Positive kernels for the spin-½ chain with Ising couplings (1/3)^(r − 1), a transverse field and short-range Ising bonds

Each site n ∈ ℤ has a spin Sₙ of length ½ (ħ = 1), and

H = Σₙ Σᵣ J(r) SˣₙSˣₙ₊ᵣ + Σₙ [−Sᶻₙ + 0.5 SˣₙSˣₙ₊₁],

with J(r) = (1/3)^(r − 1) for every r ≥ 1. Bound the ground-state energy per site, e, with no cut-off on the range.

Bounds are rounded outwards (lower ones down, upper ones up), and each term of a lower bound, such as the self-energy, is rounded down. Gaps and percentages come from the printed numbers.

For a block of ℓ adjacent spins with total spin T, let Q(ℓ) = (Tˣ)² ≥ 0. Summed over positions, it holds each pair at distance r < ℓ with weight 2(ℓ − r), and each (Sˣₙ)² with weight ℓ. Since J = 1, 1/3, 1/9, 1/27, 1/81, 1/243, … is convex, the numbers a(ℓ) = [J(ℓ − 1) − 2J(ℓ) + J(ℓ + 1)]/2 are positive: a(4) = 2/81, a(5) = 2/243, a(6) = 2/729, a(7) = 2/2187, …. Per site, the sum of a(ℓ)Q(ℓ) over ℓ ≥ 4 is ½G(0) (Sˣₙ)² + Σᵣ G(r) SˣₙSˣₙ₊ᵣ, where G equals J for r ≥ 3 and continues inwards along a straight line, G(2) = 5/27, G(1) = 7/27 and G(0) = 1/3. G is called a positive kernel because this operator is nonnegative. Odd blocks have half-integer spin and Q ≥ 1/4, so it is even at least (1/4)[a(5) + a(7) + …] ≥ 0.0023.

Taking that operator out of H leaves J − G = 20/27 at r = 1 and 4/27 at r = 2, the short-range terms, and the self-energy −(1/6) (Sˣₙ)² = −1/24. Apart from that constant, this is the sum of the translates of

K = (67/108) (Sˣ₁Sˣ₂ + Sˣ₂Sˣ₃) + (4/27) Sˣ₁Sˣ₃ − (1/3) (Sᶻ₁ + Sᶻ₂ + Sᶻ₃),

and so at least K's lowest level per site. The sectors of K begin at −0.5637 for even parity of the number of steps down from all spins up and −0.386 for odd. So e ≥ −0.5637 − 0.0417 + 0.0023 = −0.6031.

A matrix-product state of bond dimension 16, with blocks of over 49 spins bounded piecewise by Cauchy–Schwarz, gives e ≤ −0.56131. It has ⟨Q(4)⟩ = 0.59, ⟨Q(5)⟩ = 0.72, ⟨Q(6)⟩ = 0.84, ⟨Q(7)⟩ = 0.96 and ⟨Q(12)⟩ = 1.56. Its Σ a(ℓ)[⟨Q(ℓ)⟩ − min Q(ℓ)] over 4 ≤ ℓ ≤ 49 is 0.0218, which is 52% of the gap from −0.56131 down to −0.6031.

Using only blocks with ℓ ≥ 6 gives G(0), …, G(4) ≈ 0.0535, 0.0453, 0.0370, 0.0288, 0.02058, so J − G ≈ 0.9547, 0.2963, 0.0823, 0.0165. Sharing each remaining term unevenly among its copies on five spins gives

K = 0.355 Sˣ₁Sˣ₂ + 0.37235 Sˣ₂Sˣ₃ + 0.37235 Sˣ₃Sˣ₄ + 0.355 Sˣ₄Sˣ₅ + 0.125 Sˣ₁Sˣ₃ + 0.0463 Sˣ₂Sˣ₄ + 0.125 Sˣ₃Sˣ₅ + 0.04115 Sˣ₁Sˣ₄ + 0.04115 Sˣ₂Sˣ₅ + 0.0165 Sˣ₁Sˣ₅ − 0.005 Sᶻ₁ − 0.495 Sᶻ₂ − 0.495 Sᶻ₄ − 0.005 Sᶻ₅.

The sectors of K begin at −0.5589 for even parity and −0.5589 for odd. So e ≥ −0.5589 − 0.0067 (self-energy) + 0.0002 (odd blocks) − 0.0001 (rounding of the couplings) = −0.5655.

Below, couplings that fit in a cluster are bounded by minimizing over density matrices with equal left and right marginals. The longer ones are each set to their least value, −0.25 J(r), or absorbed in a kernel that equals J at those distances. It is the straight line, or an optimized one that may hold any squares of weighted sums of 25 adjacent spins and reweight the odd blocks. A gap is the distance to −0.56131 as a fraction of |e| ≈ 0.56131.

spins | ΣJ beyond the cluster | bond by bond | gap | straight line | gap | optimized | gap | its time
3 | 0.17 | −0.610 | 8.7% | −0.587 | 4.6% | −0.579 | 3.2% | 0.1 s
4 | 0.056 | −0.583 | 3.9% | −0.572 | 1.9% | −0.5709 | 1.7% | 0.1 s
5 | 0.019 | −0.5669 | 1.0% | −0.56501 | 0.66% | −0.5636 | 0.41% | 0.1 s
6 | 0.0062 | −0.5638 | 0.44% | −0.5630 | 0.30% | −0.5626 | 0.23% | 0.2 s
7 | 0.0021 | −0.56192 | 0.11% | −0.56186 | 0.098% | −0.56159 | 0.050% | 0.6 s

Altogether −0.56159 ≤ e ≤ −0.56131. The lower bound comes from the table's optimized entry for seven spins, by a separate certificate that is not printed. On seven spins the optimized kernel leaves a gap of 0.00028, 2.2 times smaller than the 0.00061 from bounding far bonds one by one. The kernels there, and the uncertified means of SˣₙSˣₙ₊ᵣ, are:

r | J | straight-line G | optimized G | mean with the optimized G | in the trial state
0 | – | 0.0078 | 0.0030 | – | –
1 | 1.0 | 0.0069 | 0.0017 | −0.082 | −0.082
2 | 0.33 | 0.0059 | 0.0007 | 0.027 | 0.027
3 | 0.11 | 0.0050 | 0.0003 | −0.014 | −0.013
4 | 0.037 | 0.0041 | 0.0003 | 0.008 | 0.005
5 | 0.012 | 0.0032 | 0.0006 | −0.010 | −0.003
6 | 0.0041 | 0.0023 | 0.0012 | 0.012 | 0.001